Three polarized electrons on a sphere around a monopole

Three polarized electrons move on a continuous sphere of radius R = 2 bohr, pierced evenly by six flux quanta (all Landau levels, no Zeeman term). In units of R and ħ²/mR², and with kinetic momenta π, H = Σ½πᵢ² + ΣV over three pairs, with V = 2/r along the chord r. E is the lowest level with L = 3.

Bounds are rounded outwards (lower ones down, upper ones up). Gaps come from the printed numbers.

Shells l = 3, 4, 5, 6, … have energies 1.5, 5.5, 10.5, 16.5, … This symmetry first occurs in the configuration (3)³, and has 1, 3, 3, 2, 2, 6, 2, … multiplets at kinetic energies 4.5, 8.5, 12.5, 13.5, 16.5, 17.5, 19.5, … So r ≤ 2 gives E ≥ 4.5 + 3 × 1 = 7.5.

In Legendre polynomials 1/r = ΣPₖ and r = 4/3 − (4/5)P₁ − (4/21)P₂ − (4/45)P₃ − (4/77)P₄ − … By exchange symmetry and angular momentum J, that state and the first of some other symmetries have these numbers of pairs.
pair | J | ⟨1/r⟩ = ⟨P₀⟩ + ⟨P₁⟩ + … | ⟨r⟩ | L = 3 | L = 2 | L = 4 | L = 0
(3)², antisymmetric | 1 | 1 − 11/16 + 5/16 − 1/12 + 1/132 + … = 315/572 | 119/65 | 3/14 | 9/7 | 11/14 | 0
(3)², antisymmetric | 3 | 1 − 3/8 − 5/72 + 1/12 − 1/132 + … = 1615/2574 | 1.6397 | 2 | 2/3 | 2/3 | 3
(3)², antisymmetric | 5 | 1 + 3/16 − 25/144 − 1/12 − 17/1452 + … ≈ 0.91833 | 1.2244 | 11/14 | 22/21 | 65/42 | 0
For L = 3, first order is 4.5 + 2 × (0.1180 + 1.2549 + 0.7215), so E ≤ 8.689. Bazley's V ≥ Π(ΠV⁻¹Π)⁻¹Π, with Π projecting on this configuration, puts 1/⟨r⟩ for ⟨1/r⟩, giving 4.5 + 2 × (0.1170 + 1.2197 + 0.6417) ≈ 8.457. The untouched levels start at 8.5, so E ≥ 8.456.

Projecting V + c on all products under a kinetic cut leaves the others above cut − 3c. For example 1/(V + 13.9) ≈ 0.0636 − 0.00629P₁ − 0.00507P₂ − 0.00422P₃ − … Against Rayleigh–Ritz there, relative to the Coulomb shift 4.12:
cut | multiplets | c | lower | upper | gap | time
12.5 | 4 | 1.2 | 8.582 | 8.635 | 1.3% | 10 ms
17.5 | 11 | 2.9 | 8.608 | 8.623 | 0.36% | 30 ms
26.5 | 30 | 5.9 | 8.6146 | 8.6184 | 0.092% | 60 ms
35.5 | 62 | 8.9 | 8.6159 | 8.6178 | 0.046% | 0.19 s
50.5 | 126 | 13.9 | 8.61671 | 8.61750 | 0.019% | 1.6 s
At the last cut c = 0 would give 8.61513. Altogether 8.61671 ≤ E ≤ 8.61750. In the trial state's main configurations, the projected (and trial) state has weight 0.987 (0.987) in (3)³, 0.011 (0.011) in (3)²(4) and 0.001 (0.001) in (3)(4)², and its pairs average P₁ ≈ −0.278 (−0.278), P₂ ≈ −0.082 (−0.082) and P₃ ≈ 0.042 (0.042).

The same method encloses those other symmetries' lowest levels.
symmetry | first in | first order | lowest level | against E
L = 2 | (3)³ | 4.5 + 2 × (0.7080 + 0.4183 + 0.9621) ≈ 8.677 | [8.6027, 8.6049] | 0.01181 to 0.01480 below
L = 4 | (3)³ | 4.5 + 2 × (0.4327 + 0.4183 + 1.4212) ≈ 9.044 | [8.9343, 8.9369] | 0.31680 to 0.32019 above
L = 0 | (3)³ | 4.5 + 2 × (1.8823) ≈ 8.265 | [8.25679, 8.25690] | 0.35981 to 0.36071 below